Rydberg blockade on a 17-site patch of the honeycomb lattice, at detuning Δ = 4

17 atoms sit on a triangular grid of spacing 1 (dots are empty):
   .   .   .   .   .   1
 .   .   .   .   .   .   2
   .   .   3   .   4   5
 6   7   .   8   9   .  10
   .  11  12   .  13  14
 .   .   .  15  16   .   .
   .   .   .   .  17   .
A radius of 2.3 blockades 55 pairs. No such pair may be doubly excited. In units of half the Rabi frequency, H = −Σ σˣᵢ − Δk on the allowed configurations, where k counts excited atoms and Δ = 4. Bound the lowest energy E₀.

Bounds, including those on Hψ/ψ, ⟨k⟩ and the cliques' levels, are rounded outwards (lower ones down, upper ones up). Widths come from the printed bounds.

Keeping the blockade only inside the cliques {1,2}, {3,7,8,11,12}, {4,5,9,10,13,14}, {6}, {15,16,17} enlarges the space, which can only lower the energy. Each clique is then a superatom whose drive grows as √size, with lowest level −(4 + √(16 + 4×6))/2 > −5.163, −(4 + √(16 + 4×5))/2 = −5, −(4 + √(16 + 4×3))/2 > −4.646, −(4 + √(16 + 4×2))/2 > −4.45 and −(4 + √(16 + 4×1))/2 > −4.237, so E₀ ≥ −5.163 − 5 − 4.646 − 4.45 − 4.237 = −23.496.

Off-diagonal elements are ≤ 0, so E₀ ≥ min Hψ/ψ for any ψ > 0 (Barta). The N(k) configurations with k excitations leave at most F(k) atoms free to be excited. Take ψ = 1.35ᵏ. Then Hψ/ψ (last column) is lowest for an excited set that leaves the most free:
k | N | such a set | its free atoms | F | −k/1.35 − 4k − 1.35F ≥
0 | 1 | {} | {1…17} | 17 | −22.95
1 | 17 | {6} | {1…5,8,9,10,12…17} | 14 | −23.65
2 | 81 | {1,6} | {3,8,9,10,12…17} | 10 | −22.99
3 | 128 | {1,3,6} | {10,13…17} | 6 | −22.33
4 | 58 | {1,3,6,10} | {15,16,17} | 3 | −23.02
5 | 7 | {1,3,6,10,15} | {} | 0 | −23.71
So this ψ gives E₀ ≥ −23.71. From above, ψ = 6.2ᵏ weights the rows by N×38.44ᵏ, mostly k = 3 (1.01%), k = 4 (17.55%) and k = 5 (81.42%). The unrounded weights give ⟨k⟩ ≥ 4.803, so E₀ ≤ −(4 + 2/6.2)⟨k⟩ ≤ −20.76.

Now let ψ be any function of k. Barta gives E₀ ≥ −23.26 if every ratio r(k) = ψ(k+1)/ψ(k) has F(k)r(k) ≤ 23.26 − 4k − k/r(k−1). Rounding each down:
  r(0) = 23.26/17 → 1.368
  r(1) = (23.26 − 4 − 1/1.368)/14 → 1.323
  r(2) = (23.26 − 8 − 2/1.323)/10 → 1.374
  r(3) = (23.26 − 12 − 3/1.374)/6 → 1.512
  r(4) = (23.26 − 16 − 4/1.512)/3 → 1.538
and finally 23.26 − 20 − 5/1.538 ≈ 0.0090 ≥ 0. This is a tridiagonal eigenproblem with squared off-diagonals (k+1)F(k) = 17, 28, 30, 24, 15. Rayleigh's upper bound replaces F(k) by its mean (k+1)N(k+1)/N(k), giving 17, 2²×81/17 ≈ 19.1, 3²×128/81 ≈ 14.2, 4²×58/128 ≈ 7.25, 5²×7/58 ≈ 3.02.

Barta's and Rayleigh's bounds, each optimized separately, with parameters counted after symmetry and widths relative to the 1.7468 that driving provably gains below −20:
  ψ(k), from the two tridiagonal eigenvalues (5 parameters): [−23.2546, −20.7879], 141%
  a factor per excited atom (17 parameters): [−22.5091, −21.6748], 48%
  × a function of k (21 parameters): [−22.3195, −21.6757], 37%
  × a factor per free atom (36 parameters, 0.3 s): [−21.8048, −21.7399], 3.7%
  × pair factors at distance 2 in the blockade graph (78 parameters, 0.5 s): [−21.7892, −21.7412], 2.7%
  eigenvector (all 292 configurations): [−21.7469, −21.7468]

Eigenvectors also give E₀ ≥ −20.5953 at Δ = 3.75 and −22.908 at 4.25. By concavity in Δ, the ground state's ⟨k⟩ lies between 4(21.7468 − 20.5953) = 4.606 and 4(22.908 − 21.7468) = 4.6448. So a measurement finds one of the 7 maximum independent sets with probability ≥ ⟨k⟩ − 4 ≥ 0.606 (numerically 0.68).